Exactly solvable pieces for the spin-1/2 Heisenberg model on the breathing pyrochlore lattice, J = (−3/4, 1)

Spins 1/2 sit on the infinite breathing pyrochlore lattice. Its 3D cell has four sites (A1 to A4), and A2(0,0,1) is A2 shifted by (0,0,1) cells. Each cell's twelve bonds form two symmetry classes:
class 1, J₁ = −3/4: A1–A2, A1–A3, A1–A4, A2–A3, A2–A4, A3–A4 (making tetrahedra)
class 2, J₂ = 1: A1–A2(0,0,1), A1–A3(0,−1,0), A1–A4(−1,0,0), A2–A3(0,−1,−1), A2–A4(−1,0,−1), A3–A4(−1,1,0) (making tetrahedra)
H = Σ J Sᵢ·Sⱼ counts each bond once, with ħ = 1. Bound the ground-state energy per site, e.

Decimal bounds are rounded outwards (lower ones down, upper ones up). Gaps and percentages come from the printed numbers.

Let cₖ be the mean of ⟨S·S⟩ over class k. The classes have 3/2 and 3/2 bonds per site, so e = −(9/8)c₁ + (3/2)c₂. An operator inequality on a small piece, averaged over its symmetry copies, constrains c₁ and c₂ in any state. Minimizing e under such constraints gives a lower bound. A piece's sites are numbered as listed, and a sum of spins shares its letter with its quantum number.

Single bonds allow −3/4 ≤ c₁, c₂ ≤ 1/4, so e ≥ −45/32, with the optimum c = (1/4, −3/4).

Stars.
(a) On the three-arm star {A1, A2(0,0,1), A3(0,−1,0), A4(−1,0,0)}, K = S₂+S₃+S₄ and T = S₁+K give S₁·K = (1/2)T(T+1) − (1/2)K(K+1) − 3/8, with minimum −5/4 at (K, T) = (3/2, 1) (next −3/4 at (1/2, 0), then 1/4 at (1/2, 1)). Its three bonds of class 2 give 3c₂ ≥ −5/4, which the last optimum's −9/4 violates.
By c₁ ≤ 1/4 and (a), e = (9/8)(−c₁) + (1/2)(3c₂) ≥ −9/32 − 5/8 = −29/32, now at c = (1/4, −5/12).

Simplices.
(b) On the triangle {A1, A2(0,0,1), A4(−1,0,0)}, T = S₁+S₂+S₃ gives S₁·S₂ + S₁·S₃ + S₂·S₃ = (1/2)T(T+1) − 9/8, with minimum −3/4 at T = 1/2 (next 3/4 at 3/2). Its three bonds of class 2 give 3c₂ ≥ −3/4, which the last optimum's −5/4 violates.
By c₁ ≤ 1/4 and (b), e = (9/8)(−c₁) + (1/2)(3c₂) ≥ −9/32 − 3/8 = −21/32, now at c = (1/4, −1/4).

Complete multipartite pieces.
(c) On the square {A1, A2(0,0,1), A3(0,−1,0), A4(−1,0,0)} (opposite corners first), K = S₁+S₂, L = S₃+S₄ and T = K+L give K·L = (1/2)T(T+1) − (1/2)L(L+1) − (1/2)K(K+1), with minimum −2 at (K, L, T) = (1, 1, 0) (next −1 at (1, 1, 1)). Its four bonds of class 2 give 4c₂ ≥ −2, which the last optimum's −1 satisfies.
They gain nothing, as c = (1/4, −1/4) still satisfies both inequalities kept for these pieces. The other is 4c₁ ≥ −2, from equal weights on the square {A1, A2, A3, A4} (opposite corners first).

Pieces with weighted inner bonds gain nothing, as c = (1/4, −1/4) still satisfies all 28 inequalities kept for these pieces, which aren't listed here.

Trial states give upper bounds.
Put the whole cell up, reversing with each step along the second or third axis. Then 0 of 6 and 4 of 6 bonds are antiparallel, so c = (1/4, −1/12) and e ≤ −13/32 = −0.40625.
On each antiparallel bond, with i up and j down, now apply exp(−2iθ SˣᵢSʸⱼ), and write s = sin θ, u = cos θ. These gates commute, and a partner of spin S shortens a site's mean spin by u^(2S). Summing 2S over a site's partners gives m = 2. With g = uᵐ⁻¹, a gated bond's ⟨S·S⟩ is multiplied by gᵢgⱼ + s(gᵢ + gⱼ), and any other's by u^(2S) for each partner that its ends don't share:
  c₁ = (1/4)u⁴
  c₂ = 1/12 − (1/6)u² − (1/3)su
At s = 0.28, c ≈ (0.2123, −0.1599) and e ≤ −0.4786.
Or isolate the bonds {A1, A2(0,0,1)} and {A3, A4(−1,1,0)}, repeated in every cell. Rotation-averaged ground states make all other bonds vanish. So e ≤ (−2 × 3/4)/4 = −3/8 = −0.375.

Each row keeps the pieces above it, except in the last column. Gaps run from the exact fractions above to the −0.4786 of the gated state, relative to its magnitude.
pieces added | inequalities kept for these pieces (the strongest for each left side) | e ≥ | gap | e ≥ from these and single bonds
single bonds | 4 | −1.4063 | 194% | −1.4063
stars | 7 | −0.9063 | 89% | −0.9063
simplices | 2 | −0.6563 | 37% | −0.6563
complete multipartite pieces | 2 | −0.6563 | 37% | −1.0313
pieces with weighted inner bonds | 28 | −0.6563 | 37% | −0.6563
The last column also rests on:
  6c₂ ≥ −3/2, from weights 2 (3–4) and 1 (1–3, 1–4, 2–3, 2–4) on the braced square {A1, A2(0,0,1), A3(0,−1,0), A4(−1,0,0)}
  for complete multipartite pieces, e = (9/8)(−c₁) + (3/8)(4c₂) ≥ −9/32 − 3/4 = −33/32
  for pieces with weighted inner bonds, e = (9/8)(−c₁) + (1/4)(6c₂) ≥ −9/32 − 3/8 = −21/32
Of the inequalities kept in all rows together, 34 aren't printed above, as no bound in the table needs them.

So −0.6563 ≤ e ≤ −0.4786. The gated state leaves slack 0.0377 in c₁ ≤ 1/4 and 0.2703 in (b). Multiplied by 9/8 and 1/2, that is 24% and 76% of the gap of 0.1777. With e ≤ −0.4786, single bonds and the lettered inequalities force c₁ ≥ 0.092; −0.250 ≤ c₂ ≤ −0.131.